Testing a local energy with a kink for a quadratic-plus-quartic potential on the line

(a) A particle on the line has H = −d²/dx² + V with V = 2x⁴ + 9x² (ħ²/2m = 1). E₀ is its lowest energy. It is claimed that ξ = exp(3|x|/2 − 73x²/24 + 4|x|³/9) has Hξ/ξ ≥ C = 23/6 for x ≠ 0, and hence that E₀ ≥ C. Check the argument and its conclusion.
(b) As in (a), with ξ = exp(2|x| − 17x²/5 + 7|x|³/15) and C = 14/5.

Bounds are rounded outwards (lower ones down, upper ones up). Gaps and percentages come from the rounded numbers as printed.

(a) The ground state has no node, so work among even states. By symmetry all formulas are written for x > 0.

With W = −ξ′/ξ = −4x²/3 + 73x/12 − 3/2 and U = V + W′ − W²,
  W′ = 73/12 − 8x/3 and W² = 16x⁴/9 − 146x³/9 + 5905x²/144 − 73x/4 + 9/4
  U = 2x⁴/9 + 146x³/9 − 4609x²/144 + 187x/12 + 23/6
  U − 23/6 = 2x⁴/9 + 146x³/9 − 4609x²/144 + 187x/12 = x(x − 1)²(2x/9 + 391/192) + (2809/192)x(x − 51/53)² ≥ 0
so the premise is right. But W jumps from 3/2 to −3/2 at the origin, which adds −3δ(x) to U. The argument proves only H + 3δ(x) ≥ 23/6.

The state ψ = e^(−ax²/2) has ⟨xⁿ⁺²⟩/⟨xⁿ⟩ = (n + 1)/(2a), and kinetic energy a/2. So ⟨H⟩ = a/2 + 3/(2a²) + 9/(2a), which has a minimum near a = 3.29, and a = 3 gives E₀ ≤ 3/2 + 1/6 + 3/2 = 19/6 < 3.167. That is less than C, so the conclusion is false.

A valid lower bound. For real W(x), integrating ‖ψ′ + Wψ‖² by parts gives H = A†A + U, with A = d/dx + W and U = V + W′ − W² (W(0) = 0 leaves no boundary term). As A†A ≥ 0, E₀ ≥ inf U, and a number lies under U if the difference can be written with no negative term. With W = bx² + ax, U = (2 − b²)x⁴ − 2abx³ + (9 − a²)x² + 2bx + a, and inf U is largest near a = 3.10 and b = 0.175. For W = x²/5 + 31x/10,
  W′ = 2x/5 + 31/10 and W² = x⁴/25 + 31x³/25 + 961x²/100
  U = 49x⁴/25 − 31x³/25 − 61x²/100 + 2x/5 + 31/10
  U − 31/10 = 49x⁴/25 − 31x³/25 − 61x²/100 + 2x/5 = x(x − 3/5)²(49x/25 + 10/9) + x³/1125 + 133x²/7500 ≥ 0
so E₀ ≥ 31/10 = 3.1.

So 3.100 ≤ E₀ ≤ 3.167, a gap of 2.1% of the zero-point energy. Numerically (uncertified) E₀ ≈ 3.1496. On the same scale the lower bound misses it by 1.6%, and the upper by 0.55%. C ≈ 3.8333 lies above the numerical E₀ by 22% of that scale.

(b) With W = −ξ′/ξ = −7x²/5 + 34x/5 − 2 and U = V + W′ − W²,
  W′ = 34/5 − 14x/5 and W² = 49x⁴/25 − 476x³/25 + 1296x²/25 − 136x/5 + 4
  U = x⁴/25 + 476x³/25 − 1071x²/25 + 122x/5 + 14/5
  U − 14/5 = x⁴/25 + 476x³/25 − 1071x²/25 + 122x/5 = x(x − 1)²(x/25 + 1071/100) + (841/100)x(x − 37/29)² ≥ 0
so the premise is right. But W jumps from 2 to −2 at the origin, which adds −4δ(x) to U. The argument proves only H + 4δ(x) ≥ 14/5.

With W = ax, U = 2x⁴ + (9 − a²)x² + a, and inf U is largest near a = 3.11. For W = 16x/5,
  W′ = 16/5 and W² = 256x²/25
  U = 2x⁴ − 31x²/25 + 16/5
  U − 3 = 2x⁴ − 31x²/25 + 1/5 = 2(x² − 31/100)² + 39/5000 ≥ 0
so E₀ ≥ 3. That exceeds C, so the conclusion happens to be true.

Upper bound. The mean energy of any trial state is at least E₀. The state ψ = e^(−ax²/2) has ⟨xⁿ⁺²⟩/⟨xⁿ⟩ = (n + 1)/(2a), and kinetic energy a/2. So ⟨H⟩ = a/2 + 3/(2a²) + 9/(2a), which has a minimum near a = 3.29, and a = 10/3 gives E₀ ≤ 5/3 + 27/200 + 27/20 = 1891/600 < 3.1517.

So 3.0000 ≤ E₀ ≤ 3.1517, a gap of 4.8% of the zero-point energy. Numerically (uncertified) E₀ ≈ 3.14961. On the same scale the lower bound misses it by 4.8%, and the upper by 0.066%. C = 2.8 lies below the numerical E₀ by 11% of that scale.